Temple and Lehmann bounds for a power plus a logarithm in the s wave

In the continuum in three dimensions, H = −∇² + V(r) (ħ = 1, mass ½), with V(r) = r² + 4 ln r. Bound the lowest level E with ℓ = 0, using N-term polynomials in r times r e^(−1.75r) or in r² times r e^(−0.9r²) as reduced radial functions. Errors are relative to the kinetic energy.

Bounds are rounded outwards (lower ones down, upper ones up), and Temple's parameter ρ is rounded down. Errors and the gap come from the printed numbers.

Temple's bound, E ≥ ⟨H⟩ − σ²/(ρ − ⟨H⟩) with σ² = ⟨H²⟩ − ⟨H⟩², follows from (H − E)(H − ρ) ≥ 0. It needs a ρ above ⟨H⟩ and no higher than the rest of this sector's spectrum. Interval arithmetic shows V ≥ 13.291 − 0.03581475/sinh²(0.53r) − 17.06357949 sech²(0.53r). That Pöschl–Teller potential, a constant plus α²s(s − 1)/sinh²(αr) − α²b(b + 1) sech²(αr) with α = 0.53, s = 0.85 and b = 7.31, adds −α²(b − s − 2n)² to that constant for n nodes. It therefore has its second level at 13.291 − (0.53·4.46)² ≈ 7.703, so take ρ = 7.7. For reference, node counting gives 2.367886 < E < 2.367887, with a kinetic energy near 2.82. The tables give the N-term Ritz upper bound, that state's variance and Temple bound, and Lehmann's lower bound. Brackets give errors from the middle of the node count's interval.

For u = r e^(−1.75r), Hu/u = 3.5/r − 3.0625 + r² + 4 ln r. ⟨1/r⟩ = 7/4 = 1.75, ⟨r²⟩ = 48/49 ≈ 0.979592 and ⟨ln r⟩ ≈ −0.329979, so ⟨H⟩ ≈ 2.72218. The square is 12.25/r² − 21.4375/r + 9.37890625 + 7r − 6.125r² + r⁴ + 16 ln²(r) + 28 ln(r)/r − 24.5 ln r + 8r² ln r, so ⟨H²⟩ ≈ 75.031250 − 37.515625 + 9.378906 + 6.000000 − 6.000000 + 2.399000 + 8.061119 − 40.668953 + 8.084477 + 1.985474 ≈ 26.7556 and σ² ≈ 19.345. Temple subtracts 19.345/4.9778 ≈ 3.886.
With u normalized and ru added, the matrices of 1, H and H² are S ≈ [[1, 0.857143], [0.857143, 0.979592]], H ≈ [[2.72218, 2.28592], [2.28592, 4.39174]] and G ≈ [[26.7556, −1.94225], [−1.94225, 36.8685]]. From the unrounded entries, Ritz's equation is λ² − 12.8202λ + 27.4795 ≈ 0. Lehmann's bound, the best Temple bound in the span, is the root below ρ of det(G − ρH − λ(H − ρS)), here λ² − 69.0737λ + 124.513 ≈ 0.
N | Ritz | its σ² | its Temple bound | Lehmann
1 | 2.73 (13%) | 19.35 | −1.17 (125%) | −1.17 (125%)
2 | 2.73 (13%) | 18.1 | −0.92 (117%) | 1.85 (18%)
3 | 2.444 (2.7%) | 2.17 | 2.03 (12%) | 2.323 (1.6%)
4 | 2.3735 (0.20%) | 0.351 | 2.307 (2.2%) | 2.354 (0.49%)
6 | 2.3699 (0.071%) | 0.120 | 2.347 (0.74%) | 2.3632 (0.17%)
8 | 2.36800 (0.0040%) | 0.0448 | 2.3595 (0.30%) | 2.3662 (0.060%)
At N = 8 (90 ms), the Ritz state's innermost 1% of probability carries 91% of σ², and its outermost 1% carries 2%. The node count's ρ = 8.15 would take Lehmann's bound to 2.36716 (0.026%).

For u = r e^(−0.9r²), Hu/u = 5.4 − 2.24r² + 4 ln r. ⟨r²⟩ = 5/6 ≈ 0.833333 and ⟨ln r⟩ ≈ −0.275648, so ⟨H⟩ ≈ 2.43074. The square is 29.16 − 24.192r² + 5.0176r⁴ + 16 ln²(r) + 43.2 ln r − 17.92r² ln r, so ⟨H²⟩ ≈ 29.1600 − 20.1600 + 5.8074 + 4.9549 − 11.9080 − 0.8614 ≈ 6.9929 and σ² ≈ 1.0844. Temple subtracts 1.0844/5.2693 ≈ 0.2058.
Adding r²u gives S ≈ [[1, 0.833333], [0.833333, 1.15741]], H ≈ [[2.43074, 2.09969], [2.09969, 5.73517]] and G ≈ [[6.99289, 6.53649], [6.53649, 40.4159]]. From the unrounded entries, Ritz's equation is λ² − 10.9059λ + 20.5891 ≈ 0. Lehmann's is λ² − 13.8026λ + 25.7600 ≈ 0.
N | Ritz | its σ² | its Temple bound | Lehmann
1 | 2.431 (2.2%) | 1.08 | 2.22 (5.2%) | 2.22 (5.2%)
2 | 2.429 (2.2%) | 1.08 | 2.22 (5.2%) | 2.22 (5.2%)
3 | 2.385 (0.61%) | 0.5423 | 2.282 (3.0%) | 2.305 (2.2%)
4 | 2.3782 (0.37%) | 0.419 | 2.299 (2.4%) | 2.308 (2.1%)
6 | 2.3717 (0.14%) | 0.240 | 2.326 (1.5%) | 2.330 (1.3%)
8 | 2.3698 (0.068%) | 0.159 | 2.339 (1.0%) | 2.341 (0.95%)
At N = 8 (0.8 s), the Ritz state's innermost 1% of probability carries 56% of σ², and its outermost 1% carries 4%.

With ρ = 7.7, the tables give at best 2.3662 ≤ E ≤ 2.36800, a gap of 0.064%.